A Delsarte–Yudin test of the tensor product of simplices with 4 and 8 vertices as a ground state of 1/r on S²⁰

N = 32 classical particles lie on the unit sphere in ℝ²¹, and r is the chord between two. The energy E sums 1/r over all 496 pairs, and E₀ is its minimum. The candidate is the tensor products of unit vectors to the vertices of regular simplices of 4 and 8 points.

Bounds are rounded outwards (lower ones down, upper ones up). Unlike other decimals, differences from a bound (also as percentages) use its printed value, and shares of the slack are rounded so that they add up.

Inner products multiply. Changing a factor contributes −1/3 and −1/7 respectively, in 3 and 7 ways.

With t = x·y = 1 − r²/2, a pair has f(t) = 1/(2 − 2t)^(1/2). The zonal polynomials of S²⁰ are P₁ = t, P₂ = (21t² − 1)/20, P₃ = (23t³ − 3t)/20, P₄ = (575t⁴ − 138t² + 3)/440, P₅ = (135t⁵ − 50t³ + 3t)/88, … Decimals are calculated from unrounded values, and then rounded.
t | partners n | f | P₂ | P₃ | P₄ | P₅
−1/3 | 3 | 0.6123724 | 1/15 | 1/135 | −53/4455 | 1/297
−1/7 | 7 | 0.6614378 | −1/35 | 31/1715 | 127/132055 | −611/184877
1/21 | 21 | 0.7245688 | −1/21 | −65/9261 | 1189/194481 | 709/453789
So E/N = ½ Σ n f = 10.84156. The candidate's structure factors S_k = 1 + Σ n P_k are S₁ = 0, S₂ = 0, S₃ = 736/735, S₄ = 16000/14553, S₅ = 80800/79233, so it's a 2-design. Any configuration's S_k are sums of squares, and for h = Σ c_k P_k,
2E/N = 32c₀ − h(1) + Σ n (f − h) + Σ_(k≥1) c_k S_k.
A bound needs h ≤ f and c₁, c₂, … ≥ 0.

Interpolating f at its own −1/3, −1/3, −1/7, −1/7, 1/21, 1/21 gives Newton coefficients 0.6123724, 0.2296397, 0.1467566, 0.1056222, 0.09437598, 0.08758789, and h = 0.7208171 + 0.384508 P₁ + 0.2923309 P₂ + 0.2192823 P₃ + 0.1328587 P₄ + 0.05709433 P₅. It proves E₀/N ≥ 10.6296, and misses the candidate by (c₃S₃ + c₄S₄ + c₅S₅)/2 ≈ 0.212.

In an ideal 2-design, the 31 partners would have Σt = −1, Σt² = 11/21. Radau quadrature puts them at −1 and the root of 63t + 1, with weights 0.52, 30.48. The divided differences of f at −1, −1/63, −1/63 are
order 0: 0.5, 0.7015608, 0.7015608
order 1: 0.2048117, 0.3452994
order 2: 0.1427536
Newton's products expand as
t + 1 = 1 + P₁
(t + 1)(t + 1/63) = 4/63 + (64/63) P₁ + (20/21) P₂
So h = 0.7138755 + 0.3498313 P₁ + 0.1359558 P₂. The slack f − h = (t + 1)(t + 1/63)² f⁽³⁾(ξ)/6 is nonnegative, like every derivative of f. Hence E₀/N ≥ (32c₀ − h(1))/2 ≈ (32 × 0.7138755 − 1.199663)/2, and
10.8221 ≤ E₀/N ≤ 10.8416.

These bounds differ by 0.0195, which is 5.8% of the 0.337 saved over random positions. Of the slack, 46.8% comes from t = −1/3, 25.7% from t = −1/7 and 27.5% from t = 1/21. The candidate is not a ground state: numerical descent reaches a verified E/N ≤ 10.8321, which is below the candidate's E/N by 0.00946, or 49% of the gap. So 10.8221 ≤ E₀/N ≤ 10.8321.

Lower degrees give 10.787 (degree 1, contacts at −0.032).